Width of the third band of the optical superlattice 0.8 cos 2x − 1.5 cos 8x + 2 cos 10x

An atom on the infinite line has H = −d²/dx² + V with V = 0.8 cos 2x − 1.5 cos 8x + 2 cos 10x, of period π, in recoil units. Bound the width of band 3, counting the lowest as 1.

Bounds are rounded outwards (lower ones down, upper ones up). Percentages, and bounds on the width for this V, come from the printed numbers.

V is even, so by Floquet theory gap n lies between the levels aₙ and bₙ that grow out of cos nx and sin nx. Band 3 runs from max(a₂, b₂) to min(a₃, b₃), and bounding all four as below shows that these are a₂ and b₃. Adding the amplitudes gives V ≥ v = −4.3.

a₂ is the second level among 1, cos 2x, cos 4x, …, where
V × 1 = 0.8 cos 2x − 1.5 cos 8x + 2 cos 10x
V cos 2x = 0.4 + 0.4 cos 4x − 0.75 cos 6x + cos 8x − 0.75 cos 10x + cos 12x
V cos 4x = 0.4 cos 2x − 0.75 cos 4x + 1.4 cos 6x − 0.75 cos 12x + cos 14x
Twice the mean of f(H − E)g, for f and g up to cos 4x, is the matrix

  [−2E, 0.8, 0]
  [0.8, 4 − E, 0.4]
  [0, 0.4, 15.25 − E]

At E = 4.065 its pivots in Gaussian elimination (exact in sign) are −8.13, 0.0137 and −0.476. As two are negative, min–max gives a₂ < 4.065. On the omitted waves H − E ≥ q² + v − E, where q ≥ 6 is the wave number. So the Schur complement is at least the matrix minus Σ uuᵀ/(q² + v − E), with u each wave's column of couplings. For the lower bound take E = 4.018:

omitted | u | denominator
cos 6x | (0, −0.75, 1.4) | 36 − 4.3 − 4.018 = 27.682
cos 8x | (−1.5, 1, 0) | 64 − 4.3 − 4.018 = 55.682
cos 10x | (2, −0.75, 0) | 100 − 4.3 − 4.018 = 91.682
cos 12x | (0, 1, −0.75) | 144 − 4.3 − 4.018 = 135.682
cos 14x | (0, 0, 1) | 196 − 4.3 − 4.018 = 187.682

The entries that change are
(1, 1): −8.036 − 2.25/55.682 − 4/91.682 ≈ −8.120037
(1, 2): 0.8 + 1.5/55.682 + 1.5/91.682 ≈ 0.843300
(2, 2): −0.018 − 0.5625/27.682 − 1/55.682 − 0.5625/91.682 − 1/135.682 ≈ −0.069785
(2, 3): 0.4 + 1.05/27.682 + 0.75/135.682 ≈ 0.443458
(3, 3): 11.232 − 1.96/27.682 − 0.5625/135.682 − 1/187.682 ≈ 11.151722

The pivots become −8.12, 0.0178 and 0.101. As only one is negative, a₂ ≥ 4.018.

b₃ is the second level among sin x, sin 3x, sin 5x, …, where
V sin x = −0.4 sin x + 0.4 sin 3x + 0.75 sin 7x − 1.75 sin 9x + sin 11x
V sin 3x = 0.4 sin x + 1.15 sin 5x − sin 7x − 0.75 sin 11x + sin 13x
V sin 5x = 1.15 sin 3x − sin 5x + 0.4 sin 7x − 0.75 sin 13x + sin 15x
Up to sin 5x the matrix is

  [0.6 − E, 0.4, 0]
  [0.4, 9 − E, 1.15]
  [0, 1.15, 24 − E]

At E = 8.932 its pivots are −8.33, 0.0872 and −0.0978. As two are negative, b₃ < 8.932. For the lower bound take E = 8.892:

omitted | u | denominator
sin 7x | (0.75, −1, 0.4) | 49 − 4.3 − 8.892 = 35.808
sin 9x | (−1.75, 0, 0) | 81 − 4.3 − 8.892 = 67.808
sin 11x | (1, −0.75, 0) | 121 − 4.3 − 8.892 = 107.808
sin 13x | (0, 1, −0.75) | 169 − 4.3 − 8.892 = 155.808
sin 15x | (0, 0, 1) | 225 − 4.3 − 8.892 = 211.808

The entries that change are
(1, 1): −8.292 − 0.5625/35.808 − 3.0625/67.808 − 1/107.808 ≈ −8.3621488
(1, 2): 0.4 + 0.75/35.808 + 0.75/107.808 ≈ 0.4279019
(1, 3): 0 − 0.3/35.808 ≈ −0.0083780
(2, 2): 0.108 − 1/35.808 − 0.5625/107.808 − 1/155.808 ≈ 0.0684375
(2, 3): 1.15 + 0.4/35.808 + 0.75/155.808 ≈ 1.1659843
(3, 3): 15.108 − 0.16/35.808 − 0.5625/155.808 − 1/211.808 ≈ 15.0952003

The pivots become −8.36, 0.0903 and 0.0563. As only one is negative, b₃ ≥ 8.892.

So 4.827 ≤ b₃ − a₂ ≤ 4.914. With other numbers of waves in each sector:

waves | a₂ | b₃ | uncertainty/width | time
2 | [4.015, 4.079] | [8.87, 9.02] | 4.4% | 2 ms
3 | [4.018, 4.065] | [8.892, 8.932] | 1.8% | 2 ms
4 | [4.020, 4.045] | [8.895, 8.908] | 0.78% | 2 ms
5 | [4.021, 4.033] | [8.895, 8.907] | 0.49% | 2 ms
6 | [4.0218, 4.0296] | [8.8954, 8.9027] | 0.31% | 2 ms
7 | [4.022110, 4.022138] | [8.895602, 8.895651] | 0.0016% | 2 ms
8 | [4.0221112, 4.0221180] | [8.8956032, 8.8956058] | 0.00019% | 2 ms

The width therefore lies in [4.8734852, 4.8734946], about 97% of the free value 9 − 4. Against b₃ ≈ 8.89560, the upper bound from three waves, 8.93144, is 0.03584 too high and the lower one, 8.89233, is 0.00327 too low. Using the smallest denominator throughout would leave it 0.03634 too low. Aronszajn's projection of V − v on the same waves leaves it 0.00247 too low.

A band's Wannier function is centred on x = 0 if its two edges have the same parity, and on π/2 otherwise (Kohn, Zak). Certified with up to 24 waves, and rounded outwards:

band | bottom | top | centre
1 | a₀ ≥ −0.125 | b₁ ≤ 0.521 | π/2
2 | a₁ ≥ 1.355 | b₂ ≤ 3.939 | π/2
3 | a₂ ≥ 4.022 | b₃ ≤ 8.896 | π/2
4 | a₃ ≥ 8.980 | a₄ ≤ 15.165 | 0
5 | b₄ ≥ 16.735 | b₅ ≤ 24.076 | 0

Changing one amplitude:

amplitude of cos 10x | width of band 3
−2 | [4.89, 4.90]
0 | [4.89, 4.90]
1 | [4.88, 4.89]
2 | [4.87, 4.88]
4 | [4.84, 4.85]
6 | [4.79, 4.80]